BeB⁸⁺ at a bond length of 2, lowest π state: bounding the mean inverse distance from the nucleus of charge 4 from both sides by a moment bootstrap

An electron moves around two fixed nuclei on the z axis: A, of charge 5, at z = −1, and B, of charge 4, at z = 1. The boron nucleus is A, not B. The electron's distances are a from A and b from B. E is the lowest level with angular momentum 1 about the z axis. In atomic units, without the constant Coulomb energy between A and B,
  H = −∇²/2 + V, with V = −5/a − 4/b.
Take it as known from a trial state that E ≤ −5.1349. The trial state's other means are not bounds, however. The task is to bound the mean inverse distance from the nucleus of charge 4 in the exact state, without a basis set.

The configurations are |a − b| ≤ 2 ≤ a + b. Let c = (a² + b² − 4)/(2ab), the cosine of the angle between the directions to A and B. The lowest state is unique and has no nodes beyond those that its symmetry forces, so it is χ times a function of a and b, where χ = x + iy. As ∇²χ = 0, ∇²(χf) = χΔf, where Δf = ∇²f + 2∇χ·∇f/χ. Then
  |∇a|² = 1, |∇b|² = 1, ∇a·∇b = c, Δa = 4/a, Δb = 4/b.
The quantity to bound is the mean of O = 1/b. In the trial state, which comes from a large variational calculation, this mean is about 0.57 (computed).

Let ψ be the lowest state, ⟨X⟩ the mean of X with weight |ψ|², and g = ∇ ln(ψ/χ). For any function f, ⟨f(H − E)⟩ = 0, which after integrating by parts reads
  ⟨f|g|²/2 + f(V − E) − Δf/4⟩ = 0.
For any vector field Y, integrating by parts gives
  ⟨Y·g + div Y/2⟩ = 0,
where div includes the weight |χ|², so that div(h∇v) = ∇h·∇v + hΔv. Here Y and ∇f must stay bounded near the charges, have no jumps, and grow at most like a power, so that no boundary term is left. The bootstrap keeps a few of these identities, forgets that they come from a wave function, and allows any probability distribution of the configuration and of g that satisfies them. The bound is the most extreme mean of any allowed distribution. An identity that this distribution already satisfies can't improve it alone. One that it violates may not either, if other distributions tie with it. To prove a bound, add the identities with multipliers, so that f and Y become sums. Completing the square in g gives
  ⟨f(V − E) − Δf/4 + div Y/2 − |Y|²/(2f)⟩ ≤ 0, provided that f ≥ 0.
As f ≥ 0, this stays true with E raised to −5.1349. Call the function in these brackets U. Then if O + U ≥ C everywhere, ⟨O⟩ ≥ C, and if O − U ≤ C everywhere, ⟨O⟩ ≤ C. “Proved” means that this was verified rigorously for all configurations by Bernstein subdivision. Proved bounds are rounded outwards. Limits are for ε → 0⁺, and a vanishing probability can still add to a mean that is large there. The distributions are rounded, so they meet even the kept identities only to within about 3% of their terms.

Each round scans a list of 27 simple identities (28 for the upper bound) for single additions, taking each f with its matching Y. It also looks for groups, by adding all the identities up to some degree and, if they gain, dropping the least useful in turn. It sets aside additions that gain too little, are numerically doubtful, or would bring more than 6 new identities or 14 in all. Of the rest it keeps the one with the largest estimate of ln(old gap/new gap)/(n + 1), even if another has a better bound. Here n is the number of identities added, and the gap is to the trial state's mean of O. Any other additions shown are picked afterwards, and only if their bounds are worse and don't nearly tie. The tests on the distributions also come afterwards, and play no part in the choice.

First the lower bound. Start with (1), (2) and (3):
  (1) f = 1: ⟨|g|²⟩/2 − 5⟨1/a⟩ − 4⟨1/b⟩ − E = 0.
  (2) Y = ∇a: ⟨∇a·g⟩ + 2⟨1/a⟩ = 0.
  (3) Y = ∇b: ⟨∇b·g⟩ + 2⟨1/b⟩ = 0.
With f = 0.25 and Y = 0.625∇a, ⟨O⟩ ≥ 0.502 is proved.
The allowed distribution with the smallest ⟨O⟩ is about this one (computed), which no wave function has:
  probability 0.626 at a = 1, b = 3 (on the axis, on the side of A), with g = −2.5∇a
  probability 0.3 at a = 0.5, b = 1.5 (between A and B, on the side of A), with g = −2.5∇a
  probability 0.074 at a = 3, b = 1 (on the axis, on the side of B), with g = −2.5∇a
  probability 0.02ε at a = 2 + ε, b = ε (at B), with g = −2.5∇a

Round 1. Some of the candidate identities, tested on this distribution with E = −5.1349:
  (4) f = b: ⟨b|g|²⟩/2 − ⟨1/b⟩ − 4 − 5⟨b/a⟩ − E⟨b⟩ = 0.
    Here the left side is 7.5 − 0.5 − 4.0 − 14.0 + 12.3 ≈ 1.3.
  (5) Y = b∇a: ⟨b∇a·g⟩ + 2⟨b/a⟩ + ⟨c⟩/2 = 0.
    Here the left side is −6.01 + 5.61 + 0.20 ≈ −0.20.
  (6) Y = b∇b: ⟨b∇b·g⟩ + 5/2 = 0.
    Here the left side is −3.76 + 2.50 ≈ −1.26.
  (7) Y = a∇a: ⟨a∇a·g⟩ + 5/2 = 0.
    Here the left side is −2.50 + 2.50 ≈ 0.00.
  (8) f = a: ⟨a|g|²⟩/2 − ⟨1/a⟩ − 5 − 4⟨a/b⟩ − E⟨a⟩ = 0.
    Here the left side is 3.12 − 1.25 − 5.00 − 2.28 + 5.12 ≈ −0.29.
  (9) Y = a∇b: ⟨a∇b·g⟩ + 2⟨a/b⟩ + ⟨c⟩/2 = 0.
    Here the left side is −1.75 + 1.14 + 0.20 ≈ −0.41.
  (10) f = a²b: ⟨a²b|g|²⟩/2 − ⟨a²/b⟩ − 5⟨b⟩/2 − 4⟨a²⟩ − 5⟨ab⟩ − ⟨ac⟩ − E⟨a²b⟩ = 0.
    Here the left side is 8.3 − 1.0 − 6.0 − 5.5 − 11.6 − 0.7 + 13.6 ≈ −2.9.
  (11) Y = a²b∇a: ⟨a²b∇a·g⟩ + 3⟨ab⟩ + ⟨a²c⟩/2 = 0.
    Here the left side is −6.64 + 6.98 + 0.61 ≈ 0.95.
  (12) Y = a²b∇b: ⟨a²b∇b·g⟩ + 5⟨a²⟩/2 + ⟨abc⟩ = 0.
    Here the left side is −6.08 + 3.42 + 1.88 ≈ −0.78.
  (13) f = ab: ⟨ab|g|²⟩/2 − ⟨a/b⟩ − ⟨b/a⟩ − 4⟨a⟩ − 5⟨b⟩ − ⟨c⟩/2 − E⟨ab⟩ = 0.
    Here the left side is 7.3 − 0.6 − 2.8 − 4.0 − 12.0 − 0.2 + 11.9 ≈ −0.4.
  (14) Y = ab∇a: ⟨ab∇a·g⟩ + 5⟨b⟩/2 + ⟨ac⟩/2 = 0.
    Here the left side is −5.81 + 6.01 + 0.35 ≈ 0.55.
  (15) Y = ab∇b: ⟨ab∇b·g⟩ + 5⟨a⟩/2 + ⟨bc⟩/2 = 0.
    Here the left side is −4.69 + 2.50 + 0.75 ≈ −1.44.
Adding identities to those kept so far would give (computed):
  (4), (5) and (6): ⟨O⟩ ≥ 0.505
  (7), (8) and (9): no gain (meaning under about 1% of what is left to gain)
  (10), (11) and (12): no gain
  (4), (5) and (7): ⟨O⟩ ≥ 0.541
  (13), (14) and (15): no gain
Keep (4), (5) and (7). Leaving one of them out would give, for example (computed):
  (4) and (7) alone: no gain
  (4) and (5) alone: no gain
With f = 0.249 + 0.303b and Y = (0.14 − 0.046a + b)∇a + 0.385∇b, ⟨O⟩ ≥ 0.54 is proved.
The allowed distribution with the smallest ⟨O⟩ is about this one (computed), which no wave function has:
  probability 0.597 at a = 0.86, b = 2.37 (on the side of A), with g = −2.55∇a − 0.4∇b
  probability 0.25 at a = 1.69, b = 1.37 (on the side of B), with g = −2.16∇a − 0.58∇b
  probability 0.11 at a = 0.3, b = 1.7 (between A and B, on the side of A), with g = −2.39∇a − 0.5∇b
  probability 0.043 at a = 1, b = 1 (between A and B, in the midplane), with g = −1.98∇a − 0.697∇b

Round 2. Some of the candidate identities, tested on this distribution with E = −5.1349:
  (8) as above.
    Here the left side is 3.25 − 1.25 − 5.00 − 2.35 + 5.20 ≈ −0.15.
  (9) as above.
    Here the left side is −1.23 + 1.17 + 0.12 ≈ 0.06.
  (16) f = b²: ⟨b²|g|²⟩/2 − 5/2 − 5⟨b²/a⟩ − 4⟨b⟩ − E⟨b²⟩ = 0.
    Here the left side is 15.0 − 2.5 − 26.4 − 7.9 + 21.5 ≈ −0.3.
  (17) Y = a²∇a: ⟨a²∇a·g⟩ + 3⟨a⟩ = 0.
    Here the left side is −2.91 + 3.04 ≈ 0.13.
  (18) Y = b²∇a: ⟨b²∇a·g⟩ + 2⟨b²/a⟩ + ⟨bc⟩ = 0.
    Here the left side is −11.0 + 10.6 + 0.6 ≈ 0.2.
  (6) as above.
    Here the left side is −2.56 + 2.50 ≈ −0.06.
Adding identities to those kept so far would give (computed):
  (8) and (9): ⟨O⟩ ≥ 0.545
  (9): no gain
  (8), (9), (16), (17) and (18): ⟨O⟩ ≥ 0.554
  (6): no gain
Keep (8), (9), (16), (17) and (18). Leaving one of them out would give, for example (computed):
  (8), (9), (16) and (17) alone: ⟨O⟩ ≥ 0.547
  (8), (9), (16) and (18) alone: ⟨O⟩ ≥ 0.546
With f = 0.7621 − 0.17a + 0.317b + 0.011b² and Y = (1.4 − 0.5a + b − 0.04a² + 0.03b²)∇a + (0.456 + 0.18a)∇b, ⟨O⟩ ≥ 0.552 is proved.
One more round was tried, but did not end in a better proved bound.

Now the upper bound. Start with (1), (2) and (3).
With f = 0.15 and Y = 0.38∇a + 0.8∇b, ⟨O⟩ ≤ 3.9 is proved.
The allowed distribution with the largest ⟨O⟩ is about this one (computed), which no wave function has:
  probability 1 at a = 1, b = 3 (on the axis, on the side of A), with g = −2.53∇a − 5.33∇b
  probability 3.5ε at a = 2 + ε, b = ε (at B), with g = −2.53∇a − 5.33∇b
  probability 2.8ε at a = ε, b = 2 + ε (at A), with g = −2.53∇a − 5.33∇b

Round 1. Some of the candidate identities, tested on this distribution with E = −5.1349:
  (8) as above.
    Here the left side is 30.9 − 3.8 − 5.0 − 29.3 + 5.1 ≈ −2.1.
  (9) as above.
    Here the left side is −7.9 + 14.7 + 0.5 ≈ 7.3.
  (13) as above.
    Here the left side is 92.7 − 7.3 − 8.6 − 4.0 − 15.0 − 0.5 + 15.4 ≈ 72.7.
  (14) as above.
    Here the left side is −23.6 + 7.5 + 0.5 ≈ −15.6.
  (15) as above.
    Here the left side is −23.6 + 2.5 + 1.5 ≈ −19.6.
  (4) as above.
    Here the left side is 92.7 − 3.8 − 4.0 − 43.0 + 15.4 ≈ 57.3.
  (5) as above.
    Here the left side is −23.6 + 17.2 + 0.5 ≈ −5.9.
  (6) as above.
    Here the left side is −23.6 + 2.5 ≈ −21.1.
Adding identities to those kept so far would give (computed):
  (8) and (9): ⟨O⟩ ≤ 1.3
  (13), (14) and (15): no gain
  (4), (5) and (6): ⟨O⟩ ≤ 1.4
Keep (8) and (9). Leaving one of them out would give, for example (computed):
  (8) alone: no gain
With f = 0.005 + 0.25a and Y = 0.23∇a + (0.8a − 0.09)∇b, ⟨O⟩ ≤ 1.32 is proved.

Round 2. Some of the candidate identities:
  (19) Y = b²∇b: ⟨b²∇b·g⟩ + 3⟨b⟩ = 0.
Adding identities to those kept so far would give (computed):
  (4) and (6): ⟨O⟩ ≤ 0.91
  (7): ⟨O⟩ ≤ 1.23
  (16), (18) and (19): ⟨O⟩ ≤ 0.92
Keep (4) and (6). Leaving one of them out would give, for example (computed):
  (4) alone: ⟨O⟩ ≤ 1.07
  (6) alone: ⟨O⟩ ≤ 1.01
With f = 0.34 + 0.202a − 0.17b and Y = 0.42∇a + (0.75 + 0.6a − 0.5b)∇b, ⟨O⟩ ≤ 0.92 is proved.

Round 3. Some of the candidate identities:
  (20) f = a²: ⟨a²|g|²⟩/2 − 5/2 − 4⟨a²/b⟩ − 5⟨a⟩ − E⟨a²⟩ = 0.
  (21) Y = a²∇b: ⟨a²∇b·g⟩ + 2⟨a²/b⟩ + ⟨ac⟩ = 0.
  (22) f = a³: ⟨a³|g|²⟩/2 − 9⟨a⟩/2 − 4⟨a³/b⟩ − 5⟨a²⟩ − E⟨a³⟩ = 0.
  (23) Y = a³∇b: ⟨a³∇b·g⟩ + 2⟨a³/b⟩ + 3⟨a²c⟩/2 = 0.
  (24) Y = a³∇a: ⟨a³∇a·g⟩ + 7⟨a²⟩/2 = 0.
Adding identities to those kept so far would give (computed):
  (13), (14) and (15): ⟨O⟩ ≤ 0.878
  (17), (20) and (21): ⟨O⟩ ≤ 0.775
  (5): ⟨O⟩ ≤ 0.870
  (22), (23) and (24): ⟨O⟩ ≤ 0.769
Keep (22), (23) and (24). Leaving one of them out would give, for example (computed):
  (22) and (23) alone: ⟨O⟩ ≤ 0.779
  (22) and (24) alone: ⟨O⟩ ≤ 0.881
With f = 0.528 + 0.03a − 0.06b + 0.072a³ and Y = (1.06 + 0.03a³)∇a + (0.6 + 0.3a − 0.3b + 0.2a³)∇b, ⟨O⟩ ≤ 0.781 is proved.
The allowed distribution with the largest ⟨O⟩ is about this one (computed), which no wave function has:
  probability 0.573 at a = 0.81, b = 1.92 (on the side of A), with g = −2.26∇a − 0.785∇b
  probability 0.4 at a = 1.86, b = 1.46 (on the side of B), with g = −1.31∇a − 2.09∇b
  probability 0.02 at a = 0.13, b = 1.87 (between A and B, on the side of A), with g = −2.52∇a − 0.19∇b
  probability 0.007 at a = 1.965, b = 0.035 (between A and B, on the side of B), with g = −1.14∇a − 2.38∇b
  probability 0.19ε³ at a = 1/ε, b = 1/ε + 2 (far away, on the axis, on the side of A), with g = −0.42∇a − 2.78∇b

Round 4. Some of the candidate identities, tested on this distribution with E = −5.1349:
  (10) as above.
    Here the left side is 10.9 − 1.9 − 4.3 − 7.1 − 9.9 − 0.3 + 15.1 ≈ 2.5.
  (11) as above.
    Here the left side is −6.19 + 5.95 + 0.21 ≈ −0.03.
  (5) as above.
    Here the left side is −3.79 + 3.92 + 0.08 ≈ 0.21.
  (12) as above.
    Here the left side is −6.35 + 4.47 + 0.41 ≈ −1.47.
  (20) as above.
    Here the left side is 6.49 − 2.50 − 7.66 − 6.12 + 9.18 ≈ −0.61.
  (17) as above.
    Here the left side is −3.51 + 3.67 ≈ 0.16.
  (21) as above.
    Here the left side is −3.84 + 3.83 + 0.25 ≈ 0.24.
  (7) as above.
    Here the left side is −2.51 + 2.50 ≈ −0.01.
Adding identities to those kept so far would give (computed):
  (5): ⟨O⟩ ≤ 0.750
  (10), (11) and (12): ⟨O⟩ ≤ 0.655
  (17), (20) and (21): ⟨O⟩ ≤ 0.753
  (7): ⟨O⟩ ≤ 0.765
Keep (10), (11) and (12). Leaving one of them out would give, for example (computed):
  (10) and (11) alone: ⟨O⟩ ≤ 0.747
With f = 0.553 + 0.264a + 0.02b + 0.122a³ − 0.096a²b and Y = (1.72 + 0.08a³ − 0.003a²b)∇a + (0.026 + 0.95a − 0.02b + 0.32a³ − 0.32a²b)∇b, ⟨O⟩ ≤ 0.66 is proved.

Together, 0.552 ≤ ⟨O⟩ ≤ 0.66.